Quantum bond vibrations in a C₁₈H₁₂ skeleton with one four-membered ring, one six-membered ring, one seven-membered ring and one eight-membered ring

In a Su–Schrieffer–Heeger model without Coulomb terms, 18 π electrons in all, each of spin ½, move on 18 carbon atoms, bonded along 1–2–3–4–5–6–7–8–9–10–11–1, 3–9, 5–18–17–16–15–14–13–6, 7–12–13. The one-electron matrix h has −t on each of the 21 bonds, and each t is the coordinate of its own untruncated oscillator, with the potential (t − 1)²/κ and the quantum ω. In units of an unstrained bond's hopping, κ = 1 and ω = 0.05. Enclose the ground energy E, counted from the free oscillators' zero-point energy.

Bounds are rounded outwards (lower ones down, upper ones up), and both terms of a bond's energy are rounded so as to lower it. The tables' gaps come from the printed numbers.

At t = 1, det(x + h) = x¹⁸ − 21x¹⁶ + 178x¹⁴ − 789x¹² − 2x¹¹ + 1980x¹⁰ + 16x⁹ − 2836x⁸ − 46x⁷ + 2207x⁶ + 54x⁵ − 815x⁴ − 18x³ + 101x² − 4x − 1. The occupied Hückel levels are −2.518, −2.146, −1.810, −1.621, −1.334, −1.204, −0.874, −0.380, −0.135, which before rounding give −24.046. A Lewis structure that doubles 1–2, 3–4, 5–18, 6–13, 7–12, 8–9, 10–11, 14–15, 16–17, at t = 2, gives E ≤ −9·3 = −27.

At any geometry the electrons' energy is at least −tr|X|, with X = h − μ, and tr|X| ≤ tr(A + XA⁻¹X)/2 for every matrix A > 0. That is quadratic in the t's, so H lies above a set of softened harmonic oscillators. For μ = 0 and a diagonal A, each atom adds −A/2. A bond gains −ct², with c the mean of 1/A on its two atoms, and its ground energy is −c/(1 − κc) + (ω/2)(√(1 − κc) − 1).
A = 2.5, as in McClelland's bound, gives E ≥ −18·1.25 − 21(0.6667 + 0.0057) = −36.6204. Better, take A = 2.4 on the twelve atoms with two bonds and 2.8 on the six atoms with three bonds:
seven bonds of type 2–2: c = 5/12, 1 − κc = 7/12, energy −0.7143 − 0.006
ten bonds of type 2–3: c = 65/168, 1 − κc = 103/168, energy −0.6311 − 0.0055
four bonds of type 3–3: c = 5/14, 1 − κc = 9/14, energy −0.5556 − 0.005
So E ≥ −(12·2.4 + 6·2.8)/2 − 7·0.7203 − 10·0.6366 − 4·0.5606 = −36.4505.

From above, relaxing the bonds to t = 1 + κp, with p the bond order, moves the levels to −3.84, −3.34, −2.86, −2.63, −2.18, −1.97, −1.44, −0.79, −0.32, at an elastic cost of 7.430. From the unrounded levels, that determinant gives E ≤ −31.284, and mixing in states with one phonon and one electron–hole pair gives E ≤ −31.334 (30 ms). The unrounded levels' HOMO–LUMO gap goes from 0.218 to 0.684. The tables give upper minus lower bound relative to the upper bound's gain over Hückel, here 7.288. The choice A = |X|, with μ at the Fermi level, makes the inequality exact at one geometry. At the relaxed one its diagonal is 2.18, 2.12, 2.44, 1.91, 2.44, 2.07, 2.35, 1.96, 2.42, 2.13, 2.16, 1.79, 2.33, 2.01, 2.14, 2.06, 2.15, 2.05. The first two rows are worked above, and the last bound is a separate certificate with a full matrix A.
A | E ≥ | gap
a number | −36.6204 | 73%
by number of bonds | −36.4505 | 70%
|X| with every t ≈ 1.57 | no bound: the oscillators are unstable | undefined
|X| at the relaxed geometry | no bound: the oscillators are unstable | undefined
optimized (0.3 s) | −31.640 | 4.2%

The optimized A leaves frequencies of 0.03 to 0.81 times ω. Against the determinant it loses 0.356, 29% of that in the potential's minimum and 71% in zero-point energy, while the phonon admixture gains 0.050. Uncertified:
bonds | Hückel p | relaxed t | mean t in the lower bound
1–2, 17–18 | 0.73 | 1.82 | 1.75
1–11 | 0.58 | 1.46 | 1.55
2–3 | 0.54 | 1.44 | 1.52
3–4 | 0.61 | 1.72 | 1.58
3–9 | 0.46 | 1.41 | 1.48
4–5 | 0.55 | 1.46 | 1.58
5–6 | 0.59 | 1.71 | 1.56
5–18 | 0.47 | 1.39 | 1.43
6–7 | 0.48 | 1.46 | 1.41
6–13 | 0.29 | 1.15 | 1.30
7–8 | 0.60 | 1.51 | 1.63
7–12 | 0.46 | 1.57 | 1.46
8–9 | 0.59 | 1.70 | 1.56
9–10 | 0.55 | 1.45 | 1.53
10–11 | 0.73 | 1.82 | 1.74
12–13 | 0.60 | 1.56 | 1.59
13–14 | 0.63 | 1.74 | 1.57
14–15 | 0.60 | 1.49 | 1.61
15–16 | 0.68 | 1.79 | 1.66
16–17 | 0.56 | 1.45 | 1.52

one change | range of relaxed t | E ≥, relaxed A | E ≥, optimized A | E ≤ | gap
ω = 0.03 | as above | unstable | −31.539 | −31.315 | 3.1%
ω = 0.3 | as above | unstable | −32.765 | −31.542 | 16%
ω = 0.5 | as above | unstable | −33.541 | −31.676 | 24%
ω = 1 | as above | unstable | −35.256 | −31.940 | 42%
κ = 0.1 | 1.03 to 1.07 | −24.803 | −24.802 | −24.765 | 5.1%
κ = 0.2 | 1.05 to 1.15 | −25.560 | −25.555 | −25.487 | 4.7%
κ = 0.3 | 1.07 to 1.23 | −26.317 | −26.308 | −26.209 | 4.6%
κ = 1.2 | 1.17 to 2.03 | unstable | −33.207 | −32.838 | 4.2%
κ = 1.5 | 1.23 to 2.34 | unstable | −35.593 | −35.152 | 4.0%